A one-dimensional cluster A₂B₂C with contact forces

The real line holds two bosons A of mass 1, two bosons B of mass 1 and one particle C of mass 5. H = Σpᵢ²/2mᵢ + Σgᵢⱼδ(xᵢ − xⱼ) over ten pairs (ħ = 1), where g(AA) = 0, g(AB) = 0, g(AC) = −1, g(BB) = −3 and g(BC) = −1. Is A₂B₂C stable, and where is the bottom E of its spectrum?

Decimal bounds, including those on the margin of stability, are rounded outwards (lower ones down, upper ones up). Percentages come from the printed bounds.

A pair of reduced mass μ has the cusp exp(−κ|x|), with κ = −μg: κ(AA) = 0 × 1/2 = 0, κ(AB) = 0 × 1/2 = 0, κ(AC) = 1 × 5/6 = 5/6, κ(BB) = 3 × 1/2 = 3/2 and κ(BC) = 1 × 5/6 = 5/6. So AC is bound at −½ × 5/6 × 1 = −5/12, B₂ is bound at −½ × 3/2 × 3 = −9/4 and BC is bound at −½ × 5/6 × 1 = −5/12.

Hall–Post: the internal kinetic energy is the sum of the pairs' relative ones with weights (mᵢ + mⱼ)/9, and each weight divides that pair's energy. That gives E ≥ −2 × (5/12)/(2/3) − (9/4)/(2/9) − 2 × (5/12)/(2/3) = −101/8 = −12.6250.

Barta: E is at least the least Hψ/ψ of any positive ψ. The product ψ of the ten cusps cancels every δ, and decays in each gap at the rate a = Σκ of the pairs spanning it. With vᵢ = −∂ᵢ ln ψ/mᵢ, the 16 orderings up to reflection have
ordering | a | v | Hψ/ψ = −Σ½mv² | probability, rounded to sum to 1
AABBC | 5/6, 5/3, 4, 10/3 | −5/6, −5/6, −7/3, 2/3, 2/3 | −19/4 | 0.0537
AABCB | 5/6, 5/3, 4, 7/3 | −5/6, −5/6, −7/3, 1/3, 7/3 | −77/12 | 0.0768
AACBB | 5/6, 5/3, 5/3, 7/3 | −5/6, −5/6, 0, −2/3, 7/3 | −131/36 | 0.1842
ABABC | 5/6, 19/6, 4, 10/3 | −5/6, −7/3, −5/6, 2/3, 2/3 | −19/4 | 0.0283
ABACB | 5/6, 19/6, 4, 7/3 | −5/6, −7/3, −5/6, 1/3, 7/3 | −77/12 | 0.0404
ABBAC | 5/6, 19/6, 5/2, 10/3 | −5/6, −7/3, 2/3, −5/6, 2/3 | −19/4 | 0.0453
ABBCA | 5/6, 19/6, 5/2, 5/6 | −5/6, −7/3, 2/3, 1/3, 5/6 | −47/12 | 0.1810
ABCAB | 5/6, 19/6, 19/6, 7/3 | −5/6, −7/3, 0, 5/6, 7/3 | −221/36 | 0.0510
ABCBA | 5/6, 19/6, 19/6, 5/6 | −5/6, −7/3, 0, 7/3, 5/6 | −221/36 | 0.0714
ACABB | 5/6, 5/2, 5/3, 7/3 | −5/6, −1/3, 5/6, −2/3, 7/3 | −47/12 | 0.1228
ACBAB | 5/6, 5/2, 19/6, 7/3 | −5/6, −1/3, −2/3, 5/6, 7/3 | −47/12 | 0.0646
BAABC | 7/3, 19/6, 4, 10/3 | −7/3, −5/6, −5/6, 2/3, 2/3 | −19/4 | 0.0101
BAACB | 7/3, 19/6, 4, 7/3 | −7/3, −5/6, −5/6, 1/3, 7/3 | −77/12 | 0.0144
BABAC | 7/3, 19/6, 5/2, 10/3 | −7/3, −5/6, 2/3, −5/6, 2/3 | −19/4 | 0.0162
BACAB | 7/3, 19/6, 19/6, 7/3 | −7/3, −5/6, 0, 5/6, 7/3 | −221/36 | 0.0091
BBAAC | 7/3, 5/3, 5/2, 10/3 | −7/3, 2/3, −5/6, −5/6, 2/3 | −19/4 | 0.0307
The least value, in AABCB, ABACB and BAACB, proves E ≥ −77/12 ≥ −6.4167. The probabilities go as 1/Πa, halved for ABCBA and BACAB with no separate mirror image, and averaging with their unrounded values gives E ≤ −529/114 ≤ −4.6403.

The v need not be a gradient. Squaring ∂ᵢ + mᵢvᵢ proves E ≥ −max Σ½mv² whenever the separation speeds of two neighbours, before and after their exchange, add up to at least −2g: 0 for AA, 0 for AB, 2 for AC, 6 for BB and 2 for BC. The optimum rounds to this, with v reversed and negated in mirror images.
ordering | v | Σ½mv²
AABBC | −0.78, −0.78, −2.39, 0.61, 0.67 | 4.77275
AABCB | −0.72, −0.72, −1.88, 0.23, 2.17 | 4.7723
AACBB | −0.94, −0.94, −0.13, −0.24, 2.76 | 4.76345
ABABC | −0.81, −2.38, −0.77, 0.48, 0.69 | 4.76215
ABACB | −0.74, −1.93, −0.77, 0.28, 2.07 | 4.77115
ABBAC | −0.79, −2.43, 0.57, −0.68, 0.66 | 4.74715
ABBCA | −0.89, −2.57, 0.43, 0.4, 1.06 | 4.75275
ABCAB | −0.8, −1.91, −0.06, 0.89, 2.11 | 4.77515
ABCBA | −0.81, −2.03, 0, 2.03, 0.81 | 4.777
ACABB | −1.05, −0.4, 0.79, −0.39, 2.61 | 4.7454
ACBAB | −1.03, −0.43, −0.28, 0.9, 2.58 | 4.7651
BAABC | −2.36, −0.79, −0.79, 0.35, 0.72 | 4.76615
BAACB | −1.98, −0.79, −0.79, 0.32, 1.95 | 4.74155
BABAC | −2.42, −0.78, 0.43, −0.71, 0.69 | 4.76715
BACAB | −2, −0.89, 0, 0.89, 2 | 4.7921
BBAAC | −2.48, 0.52, −0.69, −0.69, 0.66 | 4.7755
In ABBCA, for instance, AB has −1.68 + 1.68 = 0 with BABCA, BB has 2 × 3 = 6, BC has −0.03 + 2.03 = 2 with ABCBA and CA has 0.66 + 1.34 = 2 with ABBAC. Hence E ≥ −4.7921.

For an upper bound, let the rate in a gap depend freely on the two groups that it separates: a = 0.9 for A–AB₂C, 2.4 for B–A₂BC, 3.4 for C–A₂B₂, 1.7 for A₂–B₂C, 3.2 for AB–ABC, 2.8 for AC–AB₂, 2.1 for B₂–A₂C and 3.9 for BC–A₂B.
ordering | probability, rounded to sum to 1 | v | Σ½mv² | contacts Σga
AABBC | 0.0625 | −0.9, −0.8, −2.2, 0.5, 0.68 | 4.426 | −11.7 − 3.4 = −15.1
AABCB | 0.0885 | −0.9, −0.8, −2.2, 0.3, 2.4 | 6.250 | −3.9 − 2.4 = −6.3
AACBB | 0.1644 | −0.9, −0.8, −0.08, −0.3, 2.4 | 3.666 | −1.7 − 2.1 − 7.2 = −11
ABABC | 0.0332 | −0.9, −2.3, −0.7, 0.5, 0.68 | 4.576 | −3.4
ABACB | 0.0470 | −0.9, −2.3, −0.7, 0.3, 2.4 | 6.400 | −3.9 − 2.4 = −6.3
ABBAC | 0.0462 | −0.9, −2.3, 0.4, −0.6, 0.68 | 4.466 | −9.6 − 3.4 = −13
ABBCA | 0.1746 | −0.9, −2.3, 0.4, 0.38, 0.9 | 3.896 | −9.6 − 2.8 − 0.9 = −13.3
ABCAB | 0.0573 | −0.9, −2.3, 0, 0.8, 2.4 | 6.250 | −3.2 − 3.2 = −6.4
ABCBA | 0.0764 | −0.9, −2.3, 0, 2.3, 0.9 | 6.100 | −3.2 − 3.2 = −6.4
ACABB | 0.0998 | −0.9, −0.38, 0.7, −0.3, 2.4 | 3.936 | −0.9 − 2.8 − 7.2 = −10.9
ACBAB | 0.0655 | −0.9, −0.38, −0.4, 0.8, 2.4 | 4.046 | −0.9 − 2.8 = −3.7
BAABC | 0.0125 | −2.4, −0.8, −0.7, 0.5, 0.68 | 4.726 | −3.4
BAACB | 0.0176 | −2.4, −0.8, −0.7, 0.3, 2.4 | 6.550 | −3.9 − 2.4 = −6.3
BABAC | 0.0173 | −2.4, −0.8, 0.4, −0.6, 0.68 | 4.616 | −3.4
BACAB | 0.0108 | −2.4, −0.8, 0, 0.8, 2.4 | 6.400 | −3.2 − 3.2 = −6.4
BBAAC | 0.0264 | −2.4, 0.3, −0.7, −0.6, 0.68 | 4.506 | −7.2 − 3.4 = −10.6
The unrounded entries give E ≤ −4.6926, and sums of 3, 8 and 24 such functions, with identical particles told apart and then symmetrized, give −4.7056, −4.7184 and −4.7252 (2.1 s).

Against E ≤ −4.7252, relative gaps are 167% for Hall–Post, 36% for Barta and 0.81% for the unrounded v, whose bound is −4.7637 (20 ms). Uncertified, the optimum's multipliers (and the trial state) give probability 0.159 (0.173) to ABBCA, 0.140 (0.151) to AACBB and 0.107 (0.093) to AABCB, the trial state's three likeliest orderings, while ⟨δ⟩ is 0.43 (0.45) for AA, 0.57 (0.58) for AB, 0.85 (0.85) for AC, 1.67 (1.66) for BB and 1.41 (1.39) for BC.

The same bound on the fragments gives thresholds of at least −4.3335 for A + AB₂C, at least −3.9075 for A₂ + B₂C, at least −3.0893 for B₂ + A₂C, at least −2.6668 for AC + AB₂, at least −2.2501 for C + A₂B₂, at least −1.2665 for B + A₂BC, at least −0.8393 for AB + ABC and −5/12 for BC + A₂B. So A₂B₂C is stable, by at least 0.3917, or about 8.3% of |E|.